The hyperfine ground state of a manganese ion with 15 nuclei

A spin 5/2, S₁, has H = Σ A S₁·I (model values, MHz) with 1 × ⁵⁵Mn (I = 5/2, A = 24), 4 × ¹H (I = 1/2, A = 12), 4 × ¹⁴N (I = 1, A = 5), 4 × ¹⁴N (I = 1, A = 2) and 2 × ¹⁹F (I = 1/2, A = 1). Bound the lowest energy E₀.

Bounds are rounded outwards (lower ones down, upper ones up), term by term in the sums for δ. Errors come from the printed bounds.

E₀ is at least the sum of the minima of H's parts, and for spins a ≤ b a dot product lies between −a(b+1) and ab. Nucleus by nucleus, E₀ ≥ −24×(5/2)×(5/2 + 1) − 4×12×(1/2)×(5/2 + 1) − 4×5×1×(5/2 + 1) − 4×2×1×(5/2 + 1) − 2×1×(1/2)×(5/2 + 1) = −395.5.

Call the groups' total spins S₂ to S₆. A star of bonds has no sign problem, so by Perron–Frobenius the ground state has each at its largest size, K = 5/2 for S₂, 4×1/2 = 2 for S₃, 4×1 = 4 for S₄, 4×1 = 4 for S₅ and 2×1/2 = 1 for S₆. Lieb–Mattis gives its total spin, S = |5/2 + 2 + 4 + 4 + 1 − 5/2| = 11. The collinear state gives E₀ ≤ −(5/2)×(24×5/2 + 12×2 + 5×4 + 2×4 + 1×1) = −282.5, and group by group E₀ ≥ −24×(5/2)×(5/2 + 1) − 12×2×(5/2 + 1) − 5×(5/2)×(4 + 1) − 2×(5/2)×(4 + 1) − 1×1×(5/2 + 1) = −385.

Slice the couplings into nested layers, each with one coupling to a sum of spins S(…):
  12 S₁·S₂ ≥ −12×(5/2)×(5/2 + 1) = −105
  7 S₁·S(2,3) ≥ −7×(5/2)×(9/2 + 1) = −96.25
  3 S₁·S(2,3,4) ≥ −3×(5/2)×(17/2 + 1) = −71.25
  S₁·S(2,3,4,5) ≥ −1×(5/2)×(25/2 + 1) = −33.75
  S₁·S(2…6) ≥ −1×(5/2)×(27/2 + 1) = −36.25
So E₀ ≥ −342.5.

Split S₁ into 5 spins 1/2, and minimize each alone. For spin 1/2 and A > 0 the ground state has every group up and the central spin down, mixed with single flip-flops. Its energy is −ΣAK/2 − δ, where the secular equation reads δ = Σ A²K/(2ΣAK + 2δ − A). Here 2ΣAK = 226 and A²K = 24²×5/2 = 1440, 12²×2 = 288, 5²×4 = 100, 2²×4 = 16, 1²×1 = 1. The right side falls with δ, so upper and lower bounds alternate, starting from half the largest A:
  δ ≤ 12 gives δ ≥ 1440/226 + 288/238 + 100/245 + 16/248 + 1/249 ≥ 6.371 + 1.21 + 0.408 + 0.064 + 0.004 = 8.057
  δ ≥ 8.057 gives δ ≤ 1440/218.114 + 288/230.114 + 100/237.114 + 16/240.114 + 1/241.114 ≤ 6.603 + 1.252 + 0.422 + 0.067 + 0.005 = 8.349
  δ ≤ 8.349 gives δ ≥ 1440/218.698 + 288/230.698 + 100/237.698 + 16/240.698 + 1/241.698 ≥ 6.5844 + 1.2483 + 0.4207 + 0.0664 + 0.0041 = 8.3239
  δ ≥ 8.3239 gives δ ≤ 1440/218.6478 + 288/230.6478 + 100/237.6478 + 16/240.6478 + 1/241.6478 ≤ 6.586 + 1.2487 + 0.4208 + 0.0665 + 0.0042 = 8.3262
So E₀ ≥ −5×(226/4 + 8.3262) = −324.131.

From above, couple spins of sizes a and b to c (a ⊗ b → c), step by step. In a coupled state Sᵢ acts as gᵢS(X) (projection theorem), with g = 1 at first. Joining X to Y adds the energy G times the product S(X)·S(Y), where G = Σ A gᵢgⱼ over the bonds between them:
  Align S(2,3,4) to 17/2: g = 4/17 for spin 2, 5/17 for spin 5/2 and 8/17 for spin 4.
  Align S(5,6) to 5: g = 1/5 for spin 1 and 4/5 for spin 4.
  S₁ with S(2,3,4), 5/2 ⊗ 17/2 → 6: product (42 − 8.75 − 80.75)/2 = −23.75, G = 24×(5/17) + 12×(4/17) + 5×(8/17) = 208/17, energy −4940/17; g scales by (8.75 − 23.75)/42 = −5/14 and 19/14.
  S(1,2,3,4) with S(5,6), 6 ⊗ 5 → 11: product (132 − 42 − 30)/2 = 30, G = 2×(−5/14)×(4/5) + 1×(−5/14)×(1/5) = −9/14, energy −135/7.
So E₀ ≤ −4940/17 − 135/7 < −309.87, with S = 11.

Diagonalizing 230 states certifies −320.30 ≤ E₀ ≤ −320.29 MHz. Measured from the upper end, and relative to the 37.79 that it gains below the collinear state, the errors are 199% for nuclei, 171% for groups, 59% for layers, 10% for δ and 28% for the coupled state. At total Sᶻ = 11, ⟨Sᶻ⟩ ≈ −2.109 for S₁, 2.230 for S₂, 1.919 for S₃, 3.966 for S₄, 3.994 for S₅ and 1.000 for S₆.